Partition function of an Ising ferromagnet on a small-world ring

Spins σ = ±1 on sites a to l have H = −ΣJσσ′ over 19 bonds.
J = 1: al, bc, bd, bj, cd, de, ef, hi, kl
J = 2: ae, gk, ij, jk
J = 3: ab, cf, ch, fg, fj, gh
Bound ln Z at kT = 5.

Bounds are rounded outwards (lower ones down, upper ones up), and the gaps between them come from the printed numbers.

As a trial state, keep only the tree ab, ae, bc, bd, cf, fg, fj, gh, ij, jk, kl. Correlations multiply along it, with t₁ = tanh(1/5) = 0.1974, t₂ = tanh(2/5) = 0.3799 and t₃ = tanh(3/5) = 0.5370, so the other bonds' J⟨σσ⟩ are: al via bcfjk, t₁²t₂t₃³; bj via cf, t₁t₃²; cd via b, t₁²; ch via fg, 3t₃³; de via ba, t₁t₂t₃; ef via abc, t₁t₂t₃²; gk via fj, 2t₂t₃²; hi via gfj, t₂t₃³. Gibbs–Bogoliubov adds (t₁² + t₁t₂t₃ + t₁t₃² + 2t₂t₃² + 3t₃³ + t₁t₂t₃² + t₂t₃³ + t₁²t₂t₃³)/T to 12 ln 2 + 5 ln cosh(3/5) + 3 ln cosh(2/5) + 3 ln cosh(1/5), so ln Z ≥ 9.642. Retuning the tree's correlations gives 9.791, with fg moving most, to 0.83.

If a random tree contains each bond with probability ρ, then H is the mean of tree models with couplings J/ρ, and convexity bounds ln Z from above. With the two trees
ab, ae, al, bc, cd, ef, fg, fj, gh, ij, jk
ab, bd, bj, cf, ch, de, fj, gh, gk, hi, kl
equally likely, ln Z ≤ 12 ln 2 + 3 ln cosh(3/5) + 2 ln cosh(4/5) + (9/2) ln cosh(2/5) + (3/2) ln cosh(6/5) ≤ 10.652. Weighting all spanning trees by Π|J| makes ρ = |J| times the effective resistance: it runs from about 0.37 on bc to about 0.76 on ab. The unrounded values give 10.609.

Any n sites can hold Σρ ≤ n − 1, and within that limit the best ρ evens out |J|/ρ. Taking the densest part each time, and then contracting it, gives the bonds among c, f, g, h, with Σ|J| = 12 for three tree bonds; then fj, gk, jk, with Σ|J| = 7 for two tree bonds; then ab, with Σ|J| = 3 for one tree bond; then hi, ij, with Σ|J| = 3 for one tree bond; then ae, bc, bd, bj, cd, de, ef, with Σ|J| = 8 for three tree bonds; then al, kl, with Σ|J| = 2 for one tree bond. So ln Z ≤ 12 ln 2 + 3 ln cosh(4/5) + 2 ln cosh(7/10) + 2 ln cosh(3/5) + 3 ln cosh(8/15) + ln cosh(2/5) ≤ 10.471, whatever the signs.

Splitting Z by the relative signs of some spins merges them into one, which feels the sum of their fields. Each line bounds one branch's ln Z with its own best ρ, after any constant ΣJσσ′/T among the merged spins.
f = h: field 6c + e + 6g + i + 3j; 11 ln 2 + 2 ln cosh(6/5) + 2 ln cosh(7/10) + 2 ln cosh(3/5) + 3 ln cosh(8/15) + ln cosh(2/5) ≤ 10.0927
f = −h: field e − i + 3j; 11 ln 2 + 3 ln cosh(3/5) + 7 ln cosh(2/5) ≤ 8.6807
f = h = k: field 6c + e + 8g + i + 5j + l; 10 ln 2 + ln cosh(8/5) + ln cosh(6/5) + ln cosh(1) + 2 ln cosh(3/5) + 3 ln cosh(8/15) + ln cosh(2/5) ≤ 9.7319
f = h = −k: field 6c + e + 4g + i + j − l; 10 ln 2 + ln cosh(6/5) + ln cosh(4/5) + ln cosh(3/5) + 5 ln cosh(12/25) + ln cosh(2/5) ≤ 8.6192
f = −h = k: field e + 2g − i + 5j + l; 10 ln 2 + ln cosh(1) + 2 ln cosh(3/5) + 6 ln cosh(2/5) ≤ 8.1733
f = −h = −k: field e − 2g − i + j − l; 10 ln 2 + ln cosh(3/5) + 8 ln cosh(2/5) ≤ 7.7253
The table sums Z over these branches and those of further splits, giving each its own retuned tree for the lower bound. The spins are picked greedily for the upper bound, in an untimed search. Gaps are relative to ln Z − 12 ln 2, which by enumeration is 1.727.
spins merged | ln Z ≥ | ln Z ≤ | gap | time
fh | 9.914 | 10.311 | 23% | 0.1 s
fhk | 9.943 | 10.247 | 18% | 0.2 s
fhki | 9.934 | 10.211 | 16% | 0.3 s
fhkid | 9.979 | 10.200 | 13% | 0.5 s
fhkidj | 9.989 | 10.137 | 8.6% | 0.9 s
fhkidja | 10.039 | 10.103 | 3.7% | 1 s
fhkidjab | 10.044 | 10.045 | 0.058% | 0.2 s

Of one ring of 3 bonds, none is frustrated; of five rings of 4 bonds, none is frustrated. Enumeration gives the levels −35 (×2), −31 (×2), −29 (×4), −27 (×2), … and ln Z = 10.045. Bethe's choice ρ = 1 gives 9.829, which the bounds already show to be too low. At other temperatures, without branching, ln Z is bounded as follows.
T | tree ≥ | exact | reweighted ≤
20 | 8.39 | 8.42 | 8.47
10 | 8.63 | 8.72 | 8.89
5/2 | 15.17 | 15.26 | 15.63
5/4 | 28.75 | 28.75 | 28.81